One qubit and two modes with tilted and quadrature coupling

With Pauli matrices X, Y, Z and untruncated oscillators a and b, in units of a's quantum,
H = Z + a†a + 0.5b†b + (0.6X + 0.3Z)(a + a†) + [0.8iYb† + h.c.].
Bound the ground energy E from below, by sums of squares and by constraints on the ground state's moments.

Bounds are rounded outwards (lower ones down, upper ones up). Gaps and percentages come from the printed numbers, unless stated otherwise.

H is real. A Ritz state with up to 16 quanta gives E ≤ −1.63548, which is S ≈ 0.635 below the uncoupled level at −1.000. Dropping the squares A†A with A = 0.6X + 0.3Z + a and 0.5A†A with A = 1.6iY + b leaves −1.73 + Z, so E ≥ −2.7300, a gap of 1.7 S.

Any other squares A†A may be dropped too, if what remains acts on the qubit alone. Letting A combine a, a†, b, b† and qubit operators of the same symmetry gives −1.9775, closing 69% of that gap. Further terms in A, the best pair first, with the runners-up in brackets:
Zb and Zb†: −1.7469, 90% closed (in their place, the pair with Za would reach about −1.8099 and that with Xa −1.8848).
iYa and iYa†: −1.6984, 94% closed (in their place, the pair with Xb would reach about −1.7028 and that with Xa −1.7202).
Za and Za†: −1.6925, 95% closed (in their place, the pair with Xa would reach about −1.6953 and that with Xb −1.6971).
Xb and Xb†: −1.6891, 95% closed (in their place, the pair with Xa would reach about −1.6897 and that with iYb −1.6903).

Pruned and rounded, such a certificate is H = R + Σ Qᵢⱼvᵢ†vⱼ, with Q positive semidefinite and given by its lower triangle:
v = (X, iY, a, a†, b, b†, iYa, iYa†, Zb, Zb†),
Q = [1.146; −0.524, 0.436; 0.358, −0.135, 0.346; 0.242, −0.135, 0.035, 0.061; −0.057, 0.095, −0.008, −0.022, 0.036; 0.026, −0.056, 0.022, 0.008, −0.017, 0.013; −0.212, −0.042, −0.325, 0.003, 0.001, 0.001, 0.579; −0.088, 0.042, 0.003, −0.023, 0.001, 0.001, −0.035, 0.014; 0.493, −0.103, 0.029, 0.111, 0.024, −0.03, −0.003, −0.058, 0.386; −0.156, 0.134, −0.111, −0.029, 0.03, −0.024, 0.058, 0.003, 0.017, 0.065].
Expanding reproduces H's terms with oscillators, for example:
Xa: 0.358 + 0.242 = 0.6
Za: 0.212 + 0.088 = 0.3
iYb: −0.493 − 0.156 − 0.095 − 0.056 = −0.8
a†a: 0.346 + 0.061 + 0.579 + 0.014 = 1
b†b: 0.036 + 0.013 + 0.386 + 0.065 = 0.5
a: −0.042 + 0.042 = 0
iYa: 0.135 − 0.135 = 0
Xb: −0.057 + 0.026 − 0.103 + 0.134 = 0
a²: 0.035 − 0.035 = 0
ab: 0.022 − 0.022 = 0
What remains is R = −1.735, so E ≥ −1.735. This short version closes 91% of the first gap.

Allowing every A that is linear in the oscillators is the same as minimizing ⟨H⟩ over moments of degree 2 with all ⟨A†A⟩ ≥ 0, and gives −1.6881. An eigenstate also has ⟨[H, O]⟩ = 0, which that optimum violates. Of the most violated cases, these four gain most, with shares from unrounded bounds:
[H, iYb] = 0.8 + 2Xb − 0.5iYb + 0.6(Xab + Xa†b) − 1.2(Zab + Za†b) has the mean −0.16. Imposed alone, it closes 39% of what is left.
[H, Xb] = 0.8Z − 0.5Xb + 2iYb + 0.6i(Yab + Ya†b) − 1.6(Zb² − Zb†b) has the mean −0.15. Imposed alone, it closes 1.0% of what is left.
[H, Xa] = −0.6 + 0.3iY − Xa + 2iYa + 0.6i(Ya² + Ya†a) − 1.6(Zab − Zb†a) has the mean 0.018. Imposed alone, it closes under 1% of what is left.
[H, Za] = −0.3 − 0.6iY − Za − 1.2i(Ya² + Ya†a) + 1.6(Xab − Xb†a) has the mean 0.013. Imposed alone, it closes under 1% of what is left.
A ground state has ⟨O†[H, O]⟩ ≥ 0 as well, since O cannot lower its energy. The cases that limit the fourth moments are
O = a²: ⟨1.2Xa†²a + 0.6Za†²a + 2a†²a²⟩ ≤ 0.
O = ab: ⟨0.8iYa†b†a + 0.6Xa†b†b + 0.3Za†b†b + 1.5a†b†ab⟩ ≤ 0.
O = b²: ⟨1.6iYb†²b + b†²b²⟩ ≤ 0.

In the table O runs over the products whose commutator fits the degree, and ⟨Oᵢ†[H, Oⱼ]⟩ is a positive matrix.
constraints | moments | lower bound | gap/S | time
degree 2: squares | 32 | −1.6881 | 0.083 | 10 ms
and [H, O] | 32 | −1.6433 | 0.012 | 20 ms
and O†[H, O] | 32 | −1.6433 | 0.012 | 20 ms
degree 4: squares alone | 145 | −1.6881 | 0.083 | 90 ms
and O†[H, O] for O = a², ab, b² | 145 | −1.6457 | 0.016 | 60 ms
and [H, O] | 145 | −1.6370 | 0.0024 | 70 ms
and O†[H, O] | 145 | −1.63569 | 3.3e-4 | 0.2 s
Squares of degree 4 alone gain nothing, as their quartic terms cannot cancel. The solver's residuals are bounded with the ground state's ‖aᵏψ‖ ≤ 0.9ᵏ and ‖bᵏψ‖ ≤ 1.6ᵏ, which follow from taking those powers for O. Maximizing ⟨H⟩ under the last row's constraints gives E ≤ −1.620 with no trial state.

With ⟨H⟩ held below the Ritz bound, the sixth row encloses these moments of the equal mixture of ground states:
moment | first row's optimum (uncertified) | proved
⟨Z⟩ | −0.508 | [−0.56, −0.51]
⟨Xa⟩ | −0.154 | [−0.17, −0.14]
⟨Za⟩ | −0.153 | [−0.18, −0.15]
⟨iYb⟩ | 1.096 | [0.93, 1.03]
⟨a²⟩ | 0.138 | [0.13, 0.15]
⟨a†a⟩ | 0.077 | [0.07, 0.09]
⟨b†b⟩ | 1.545 | [1.25, 1.44]